Testing a 2-RDM bound against second-order perturbation theory: two C–H σ bonds of nitrosomethane

Nitrosomethane (CH₃NO, SMILES CN=O). Bond lengths in Å: C–H4, C–H5 1.09. We keep 4 electrons in 4 localized RHF/cc-pVDZ orbitals, and freeze the other 20. Filled in the mean field: 1 = σ(C–H4), 2 = σ(C–H5). Empty: 3 = σ*(C–H4), 4 = σ*(C–H5).

H = Σ h_pq E_pq + ½ Σ (pq|rs)(E_pq E_rs − δ_qr E_ps), where E_pq = a_p†a_q + b_p†b_q, and a and b annihilate up and down electrons. Our bounds are for this finite model, defined by these rounded integrals, with h_pq = h_qp, (pq|rs) = (qp|rs) = (rs|pq) and all others zero. All energies are in millihartree.
h11 = −2198, h22 = −2198, h33 = −1334, h44 = −1334, h12 = −148, h13 = −170, h14 = −61, h23 = −61, h24 = −170, h34 = −25
(11|11) = 690, (11|22) = 411, (11|33) = 628, (11|44) = 417, (22|22) = 690, (22|33) = 417, (22|44) = 628, (33|33) = 626, (33|44) = 422, (44|44) = 626
(12|12) = 18, (13|13) = 151, (14|14) = 20, (23|23) = 20, (24|24) = 151, (34|34) = 20
(11|12) = 23, (11|13) = −1, (11|14) = 14, (11|23) = 27, (11|24) = 94, (11|34) = 8, (22|12) = 23, (22|13) = 94, (22|14) = 27, (22|23) = 14, (22|24) = −1, (22|34) = 8, (33|12) = 16, (33|13) = −8, (33|14) = 9, (33|23) = 19, (33|24) = 99, (33|34) = 3, (44|12) = 16, (44|13) = 99, (44|14) = 19, (44|23) = 9, (44|24) = −8, (44|34) = 3
(12|13) = 5, (12|14) = 17, (12|23) = 17, (12|24) = 5, (12|34) = 15, (13|14) = 3, (13|23) = −2, (13|24) = 40, (13|34) = −2, (14|23) = 15, (14|24) = −2, (14|34) = 17, (23|24) = 3, (23|34) = 17, (24|34) = −2

To see why a bound on the energy E of the lowest singlet is loose, we weaken the correlation. Let F = Σ ε_p n_p, where ε is the diagonal of the Fock matrix, and replace H by F + λ(H − F). Does the bound get the energy right to second order in λ, and which conditions make it do so? The variational 2-RDM (two-electron reduced density matrix) lower bound, or bootstrap, is a semidefinite program. Its unknowns are the one- and two-body moments (expectation values), and it minimizes ⟨H⟩ under conditions that the true state meets. The moments that it finds, the minimizer, need not be those of any state. They can be taken real, and averaged over spin rotations. We start with the sum rules ⟨N⟩ = 4, ⟨E_pq N⟩ = 4⟨E_pq⟩ and ⟨S²⟩ = 0, and with ⟨O†O⟩ ≥ 0 for every O that removes two electrons (the P condition), adds two (Q) or moves one (G). At each step we try further conditions, shortlist them by their results, and from that list keep the cheapest that gains at least half as much as the best, as λ → 0 when we aim at weak coupling and otherwise at λ = 1. But if we aim at weak coupling and some get the second order right, we keep the cheapest of those.

For orbital 1, say, n1 = E11, m1 = 2 − n1, S1 is its spin, and z1, s1 and d1 project on zero, single and double occupation. A configuration lists the number of electrons in each orbital. The upper bound comes from a trial state, here the lowest singlet eigenvector, at −5833.527. Its main configurations, with their weights rounded down, are 2200 98.2%, 0220 0.77%, 2002 0.77%, 1111 0.12%. Numbers are computed in floating point unless they are called proved. Proved bounds are rounded outwards. Unproved energies and gains can be off by 1 in their last digit, as we round them so that they add up. Working uses the printed numbers, an expectation value given without working uses the unrounded moments, and a 0 may be a small number rounded.

The ε_p = h_pp + Σ_i [2(pp|ii) − (pi|pi)], summed over filled i, are −704, −704, 585 and 585. The mean-field determinant has ⟨H⟩ = −5804.
Second-order perturbation theory lowers the energy by λ² times the sum over excitations of a squared matrix element divided by the rise in F. That is 151²/2578 ≈ 8.84 for 11→33, 151²/2578 ≈ 8.84 for 22→44, 4(40² − 40·15 + 15²)/2578 ≈ 1.90 for 12→34, 20²/2578 ≈ 0.16 for 11→44, 20²/2578 ≈ 0.16 for 22→33 and 0.03 for the rest, which add up to 19.93.

At λ = 1, ½ and ¼, the lowest singlet's energy less the determinant's, divided by λ², is −29.527, −23.757 and −21.671. The gaps that P, Q and G leave, divided by λ², are 1.009, 0.787 and 0.691. Their limit as λ → 0 comes from another semidefinite program, for the first- and second-order changes in the moments, and is 0.608. It isn't zero, so P, Q and G get even the second-order energy wrong.

Step 1. We aim at weak coupling, and look at λ = ¼, with the lowest eigenvector there as the trial state. We show a few of the moments, rounded, in units of 10⁻⁶. We mostly pick ones that differ a lot from the trial state's, or that a test below depends on.
moment | meaning | trial state | minimizer
z1 | σ(C–H4) empty | 260 | 279
m1m2 | holes in σ(C–H4) times holes in σ(C–H5) | 52 | 184
m1n3 | holes in σ(C–H4) times electrons in σ*(C–H4) | 1075 | 1149
n3n4 | electrons in σ*(C–H4) times electrons in σ*(C–H5) | 52 | 184
S1·S4 | spin correlation of σ(C–H4) and σ*(C–H5) | 12 | 23
E31² | a pair from σ(C–H4) to σ*(C–H4) | −31975 | −33104
E42² | a pair from σ(C–H5) to σ*(C–H5) | −31975 | −33104
Against the trial state, the minimizer changes the terms of H that move no electrons by +0.043. Among the others, it saves most on moving a pair from σ(C–H4) to σ*(C–H4) (−0.043), then a pair from σ(C–H5) to σ*(C–H5) (−0.043).
With K = n3 + n4 electrons excited, ⟨K(K − 1)⟩/⟨K⟩ would be 1 for double excitations alone. It is 1.00 in the trial state and 1.26 in the minimizer, whose excitations come in larger bunches.

To leading order, a double excitation's probability is the square of its amplitude, the moment that moves two electrons from given filled to given empty spin orbitals. So the sum of those squares, divided by half the number of excited electrons, should be at most 1 to that order. It is 0.999 in the trial state and 1.034 in the minimizer, which gets more amplitude than it pays for in excited electrons.

To find the numbered tests, we scan thousands of simple inequalities at the minimizer, and pick a few that it breaks, favouring short ones with a large estimated gain.

(1) The spin of σ*(C–H5) can couple to σ(C–H4) only while that holds one electron, and S1·S4 is −¾ in a singlet and ¼ in a triplet. So S1·S4 ≤ ¼ s1.
⟨¼ s1 − S1·S4⟩ = ¼(32) − 23 = −15, which is impossible. The trial state gives 1.

Erdahl's T2 condition is ⟨O†O + OO†⟩ ≥ 0 for any sum O of products of a creator followed by two annihilators. The three-body terms cancel.
(2) This tests the amplitude for moving a pair from σ*(C–H4) to σ*(C–H5) with the T2 operators u = E41a3, v = E31a4 and w = E34a1, writing (u,v) for ⟨u†v + vu†⟩.
(u,u) = ⟨n3 − ½ m1n3 + ½ m1n4 − ½ n3n4 − 2 S1·S4⟩ = 590 − ½(1149) + ½(185) − ½(184) − 2(23) = −30, which is already impossible
(v,v) = ⟨n4 + ½ m1n3 − ½ m1n4 − ½ n3n4 − 2 S1·S3⟩ = 590 + ½(1149) − ½(185) − ½(184) − 2(−23) = 1026
(w,w) = ⟨n4 + ½ m1n3 − ½ m1n4 − ½ n3n4 − 2 S3·S4⟩ = 590 + ½(1149) − ½(185) − ½(184) − 2(−23) = 1026
(u,v) = ⟨−½ E43²⟩ = −½(151) = −75.5
(u,w) = ⟨−½ E43²⟩ = −½(151) = −75.5
(v,w) = ⟨−½ n4 − ¼ m1n3 + ¼ m1n4 + ¼ n3n4 + S1·S3 − S1·S4 + S3·S4⟩ = −½(590) − ¼(1149) + ¼(185) + ¼(184) + (−23) − 23 + (−23) = −559
For O = 7u + v + w, (O,O) = 49(−30) + 1026 + 1026 + 14(−75.5) + 14(−75.5) + 2(−559) = −2650, which is impossible. The trial state gives 155.

T1 is like T2, but for products of three annihilators. T2′ extends T2 by letting each of its two squares add its own single annihilators, on any of the same orbitals, to O. Three sets in braces give the orbitals for each of O's three factors. Doublet or quartet limits O to that spin. We can ask that a few orbitals have a positive reduced density matrix, with only the electron numbers and spins that the other orbitals can complete. Its higher moments are new unknowns, shared with any other condition on those orbitals.
A condition's cost is its number of Lagrange multipliers: one for an equation or inequality, and r(r + 1)/2 for each spin block with r rows, which makes 424 for P, Q and G.
Several candidates are chosen in advance, with each factor on all the filled or all the empty orbitals. They include two blocks of T2′ that we already expect, together, to get the second order right. To search for good orbitals for another condition, we estimate the gains of many choices at the λ that we look at, solve with up to three of the most promising, and list the best at that λ. Other candidates may just take the orbitals of a numbered test. In all we solve with 16 conditions, and list 13.
condition | cost | gap/λ² at 1 | at ½ | at ¼ | as λ → 0
quartet T1 | 10 | 1.009 | 0.787 | 0.691 | 0.608
density matrix of {1,4} | 15 | 0.988 | 0.778 | 0.685 | 0.604
T1 on {1,2}{3,4}{3,4} | 39 | 0.234 | 0.066 | 0.044 | 0.042
T2 on {3,4}†{1,2}{1,2} | 39 | 1.009 | 0.787 | 0.691 | 0.608
T2 on {3,4}†{1}{3,4} | 46 | 0.775 | 0.527 | 0.441 | 0.374
T2′ on {1,2}†{3,4}{3,4} | 139 | 0.313 | 0.110 | 0.047 | 0.000
T2′ on {3,4}†{1,2}{1,2} | 139 | 0.368 | 0.135 | 0.059 | 0.000
T2′ on {3,4}†{3}{1,2} | 146 | 0.635 | 0.480 | 0.424 | 0.380
density matrices of {1,3,4} and {2,3,4} | 156 | 0.167 | 0.024 | 0.004 | 0.000
T2 on {1,2}†{1,2}{3,4} | 172 | 0.317 | 0.080 | 0.047 | 0.039
T2 on {3,4}†{1,2}{3,4} | 172 | 0.234 | 0.066 | 0.043 | 0.040
all of T1 | 220 | 0.026 | 0.005 | 0.001 | 0.000
T2′ on {1,2}†{3,4}{3,4} plus T2′ on {3,4}†{1,2}{1,2} | 278 | 0.309 | 0.108 | 0.047 | 0.000
The cheapest that gets the second order right, to these digits, is T2′ on {1,2}†{3,4}{3,4}. We keep T2′ on {1,2}†{3,4}{3,4}.

Step 2. We aim at full strength, and look at λ = 1. The unit is now 10⁻⁴.
moment | meaning | trial state | minimizer
d3 | σ*(C–H4) doubly occupied | 79 | 84
m1m2 | holes in σ(C–H4) times holes in σ(C–H5) | 16 | 40
m1n4 | holes in σ(C–H4) times electrons in σ*(C–H5) | 19 | 39
n3n4 | electrons in σ*(C–H4) times electrons in σ*(C–H5) | 15 | 33
E31E42 | electrons from σ(C–H4) to σ*(C–H4) and from σ(C–H5) to σ*(C–H5) | −552 | −577
Against the trial state, the minimizer changes the terms of H that move no electrons by +0.58. Among the others, it saves most on moving two electrons from σ(C–H4) and σ(C–H5) to σ*(C–H4) and σ*(C–H5) (−0.22), then a pair from σ(C–H4) to σ*(C–H5) (−0.17), then a pair from σ(C–H5) to σ*(C–H4) (−0.17).

(3) The spin of σ*(C–H4) can't pair fully with σ(C–H4) and σ*(C–H5) at once. They have spin j ≤ 1, and its product with a spin ½ is at least −(j + 1)/2. So S3·(S1 + S4) ≥ −s3.
⟨s3 + S1·S3 + S3·S4⟩ = −2, which is impossible. The trial state gives 0.3.

(4) This tests the amplitude for moving two electrons from σ(C–H5) and σ*(C–H4) to σ(C–H4) and σ*(C–H5) with the T2 operators u = E34a2, v = E12a2 and w = E43a2.
(u,u) = ⟨n4 + ½ m2n3 − ½ m2n4 − ½ n3n4 − 2 S3·S4⟩ = 174 + ½(39) − ½(336) − ½(33) − 2(−4) = 17
(v,v) = ⟨½ m1 + z2 − ½ m1m2⟩ = ½(174) + 80 − ½(40) = 147
(w,w) = ⟨n3 − ½ m2n3 + ½ m2n4 − ½ n3n4 − 2 S3·S4⟩ = 174 − ½(39) + ½(336) − ½(33) − 2(−4) = 314
(u,v) = ⟨½ E12E43⟩ = ½(−118) = −59
(u,w) = ⟨E43²⟩ = 41
(v,w) = ⟨½ E21E43⟩ = ½(−10) = −5
For O = 8u + 3v − w, (O,O) = 64(17) + 9(147) + 314 + 48(−59) − 16(41) − 6(−5) = −733, which is impossible. The trial state gives 168. Mixing in 733/901 ≈ 81% of the trial state would repair it, so alone it can close at most that much of the gap.

We solve with 12 conditions, and list 8.
condition | cost | gap/λ² at 1 | at ½ | at ¼ | as λ → 0
(4) alone | 1 | 0.291 | 0.104 | 0.046 | 0.000
(3) for every choice of orbitals | 12 | 0.308 | 0.108 | 0.047 | 0.000
T1 on {1,2}{3,4}{3,4} | 39 | 0.177 | 0.037 | 0.013 | 0.000
density matrix of {1,2,4} | 78 | 0.172 | 0.037 | 0.011 | 0.000
T2′ on {3,4}†{1,2}{1,2} | 139 | 0.309 | 0.108 | 0.047 | 0.000
T2 on {3,4}†{1,2}{3,4} | 172 | 0.177 | 0.037 | 0.013 | 0.000
all of T1 | 220 | 0.023 | 0.004 | 0.001 | 0.000
doublet T2 on {1,2,3,4}†{2,4}{3,4} | 406 | 0.134 | 0.030 | 0.010 | 0.000
We keep all of T1.

At λ = 1 the gap is now 0.023, and the error in the second-order energy has gone from 0.608 to 0.000. Leaving out each addition in turn would lose 0.003 and 0.290 at λ = 1. For comparison, P, Q and G would leave 0.026 with all of T1 at a cost of 220, or 0.000 with all of T2′ at a cost of 2928.

For the conditions that we kept, the Lagrange multipliers write H as a constant plus terms with nonnegative expectation values (a sum-of-squares certificate, too long to print). Rounding them and the trial state, checking in exact arithmetic and rounding the result outwards proves −5833.550 ≤ E ≤ −5833.526.
Evaluating the certificate in the trial state shows where the remaining gap is, rounded so as to add up: 0.005 in P, 0.003 in Q, 0.013 in G, 0.001 in T2′ on {1,2}†{3,4}{3,4} and 0.001 in all of T1.